A moment bootstrap for the attractive Hubbard model on the stacked honeycomb lattice at n = 1

Spin-½ electrons move on an infinite three-dimensional lattice with sites A and B in each cell. Each cell's bonds, with the far end's cell offset in brackets, are of two types:
  α: A–B, B–A(1,0,0), B–A(0,1,0), with t = 1
  β (between layers): A–A(0,0,1), B–B(0,0,1), with t = 0.5
Each site has five bonds.

  H = −Σ_bonds t T_ij + Σ_sites (U/2) q_i²,

with T_ij = Σ_σ (c†_iσ c_jσ + h.c.) and q_i = n_i − 1. Here U = −2. There is n = 1 electron per site, and e is the ground-state energy per site. Which families of operators raise the lower bound on e most?

Bounds on e are rounded outwards (lower ones down, upper ones up). Gaps and percentages come from the rounded bounds.

For any operators O_a, the matrix ⟨O_a† O_b⟩ is positive semidefinite. The expectation values (moments) of a ground state averaged over the symmetries of H, particle–hole included, obey this. So the least energy of all symmetric moments that do, and that have the given density, is a lower bound, which a sum of squares certifies. Sites are named by position, so B100 is site B of cell (1,0,0). The equation of motion
  [c↑(A111), H] = −[c↑(B011) + c↑(B101) + c↑(B111)] − 0.5 [c↑(A110) + c↑(A112)] − 2(n↓(A111) − ½) c↑(A111)
suggests which O to try.

Positive density matrices on single bonds, kept throughout, give e ≥ −4.5312. At that optimum the amplitudes g = ⟨c†_i↑ c_j↑⟩ around a site have Σg² = 5 × 0.4961² ≈ 1.231, above Pauli's limit ⟨n↑⟩(1 − ⟨n↑⟩) = 0.500 × 0.500 ≈ 0.250. Operators are taken from windows: those of radius 0 to 2, counted in bonds, around the sites A000 A001 hold 2, 10 and 30 sites. Taking as O every c_i and c†_i in the largest window gives −2.6827. That optimum has Σg² = 3 × 0.256² + 2 × 0.108² ≈ 0.220. The site is empty, spin up, spin down or doubly occupied with probabilities 0.4647, 0.0353, 0.0353 and 0.4647, for which Cauchy–Schwarz allows 0.0353(√0.4647 + √0.4647)² ≈ 0.066, so no state has these moments. Adding b_iσ = (2n_i,−σ − 1)c_iσ gives −2.3290. With windows of radius 0, 1 and 2 this bound is −4.5312, −2.4365 and −2.3290.

Upper bounds come from trial states. Uncorrelated sites, filled at random so as to minimize just the on-site terms, have energy −1. A BCS state (on-site pair amplitudes up to 0.13) gives e ≤ −2.1081. Separate rods holding 7/10 of the bonds, in matrix-product states of bond dimension 50, give e ≤ −1.8627. A gap is the distance from a lower bound to −2.1081, relative to the energy −1 + 2.1081 = 1.1081 gained over the uncorrelated sites.

Each round now tries every remaining family and keeps the best. One-site operators fill the window of radius 2, and the others that of radius 1, which has 12 bonds. Here a pair i, j is a bond; a triple i, j, k is any three connected sites; l is two bonds from i; S is the spin. Adjoints and all spin components are included. The 4-site ρ is the density matrix of the sites A000 B000 A001 B001. A ground state also has ⟨[H, O]⟩ = 0, which is tried for number-conserving O of low degree whose equation needs no new moments. Trials above a size limit were skipped. Each entry is the rise of the rounded lower bound, in percent of the distance 0.2209 from −2.3290 to the upper bound, and 0 stands for anything under 0.05.
family | new moments at first | round 1 | round 2 | round 3 | round 4 | round 5 | round 6
{n_i, n_i², S_i, c†_i c_j} | 125 | 0 | 0 | 0 | 0 | 0 | 0
{c_i c_i, c_i c_j} | 44 | 0 | 0 | 0 | 0 | 0 | 0
q_i c_j | 59 | 1.9 | 0.8 | 0.2 | 0.1 | kept | kept
S_i c_j | 72 | 2.2 | kept | kept | kept | kept | kept
c†_i c_j c_j | 58 | 0.5 | 0.3 | 0.2 | 0.1 | 0.5 | kept
q_i q_j | 13 | 0 | 0 | 0 | 0 | 0 | 0
S_i b_j | 72 | 2.1 | 1.6 | kept | kept | kept | kept
c†_i c_j c_k | 687 | 0.2 | 0.3 | 0.2 | not tried | not tried | not tried
c_i c_j c_k | 133 | 0 | 0 | 0 | 0 | 0 | 0
S_i c_l | 163 | 0.1 | 0.7 | 1.7 | kept | kept | kept
4-site ρ | 160 | 0 | 0 | 0 | 0 | 0 | 0
⟨[H, O]⟩ = 0 | 0 | no equations | no equations | no equations | no equations | no equations | 0.6
Once S_i b_j is in, the gain from S_i c_l grows from 0.7% to 1.7%. Once c†_i c_j c_j is in, the gain from ⟨[H, O]⟩ = 0 grows from 0% to 0.6%.

In the ladder each row adds to those above it. The last columns are some uncertified means at one optimum. Sums and limits use their unrounded values.
added | moments | largest matrix | seconds for this solve alone | lower bound | gap | q_i² | T_ij on α | T_ij on β | S_i·S_j on α | S_i·S_j on β | Σg² | its Cauchy–Schwarz limit
bonds only | 13 | 4 | <0.1 | −4.5312 | 219% | 0.562 | 1.985 | 1.985 | −0.328 | −0.328 | 1.231 | 0.246
c_i | 25 | 30 | <0.1 | −2.6827 | 52% | 0.929 | 1.025 | 0.432 | −0.053 | −0.023 | 0.220 | 0.066
b_i | 48 | 60 | <0.1 | −2.3290 | 20% | 0.646 | 0.992 | 0.390 | −0.154 | −0.084 | 0.204 | 0.229
S_i c_j | 120 | 84 | 0.2 | −2.3242 | 20% | 0.638 | 0.995 | 0.387 | −0.067 | −0.010 | 0.204 | 0.231
S_i b_j | 220 | 108 | 0.2 | −2.3207 | 19% | 0.631 | 0.998 | 0.385 | −0.069 | −0.011 | 0.205 | 0.233
S_i c_l | 454 | 148 | 1 | −2.3170 | 19% | 0.626 | 0.995 | 0.397 | −0.071 | −0.011 | 0.205 | 0.234
q_i c_j | 571 | 172 | 2 | −2.3167 | 19% | 0.625 | 0.996 | 0.397 | −0.071 | −0.011 | 0.206 | 0.234
c†_i c_j c_j | 705 | 196 | 2 | −2.3155 | 19% | 0.621 | 0.997 | 0.397 | −0.073 | −0.011 | 0.206 | 0.235
⟨[H, O]⟩ = 0 | 705 | 196 | 2 | −2.3141 | 19% | 0.609 | 1.005 | 0.395 | −0.077 | −0.012 | 0.209 | 0.238
all the others at once | 1996 | 352 | 35 | −2.3127 | 18% | 0.608 | 1.007 | 0.389 | −0.077 | −0.012 | 0.209 | 0.238
A spin with five neighbours has Σ_j S_i·S_j ≥ −1.75. In the row 'c_i', a site holds a spin with probability 0.071, which allows −0.124, yet the sum is −0.204. The later rows respect this to 0.01.

From the bound −2.3141 after round 6, leaving out c_i costs 0.1208; b_i costs 0.0497; c†_i c_j c_j costs 0.0026; S_i c_j costs 0.0024; q_i c_j costs 0.0020; S_i c_l costs 0.0020; ⟨[H, O]⟩ = 0 costs 0.0014; S_i b_j costs 0.0008.

The gap 0.2046 of the best bound splits among the terms of H by the difference of their uncertified means:
term | coefficient per site | mean in the bound | in the best trial state | part of the gap
q_i² | −1 | 0.6082 | 0.5353 | 0.073
T_ij on α bonds | −1.5 | 1.0065 | 0.9738 | 0.049
T_ij on β bonds | −0.5 | 0.3893 | 0.2243 | 0.083

Result: −2.3127 ≤ e ≤ −2.1081, a gap of 18%.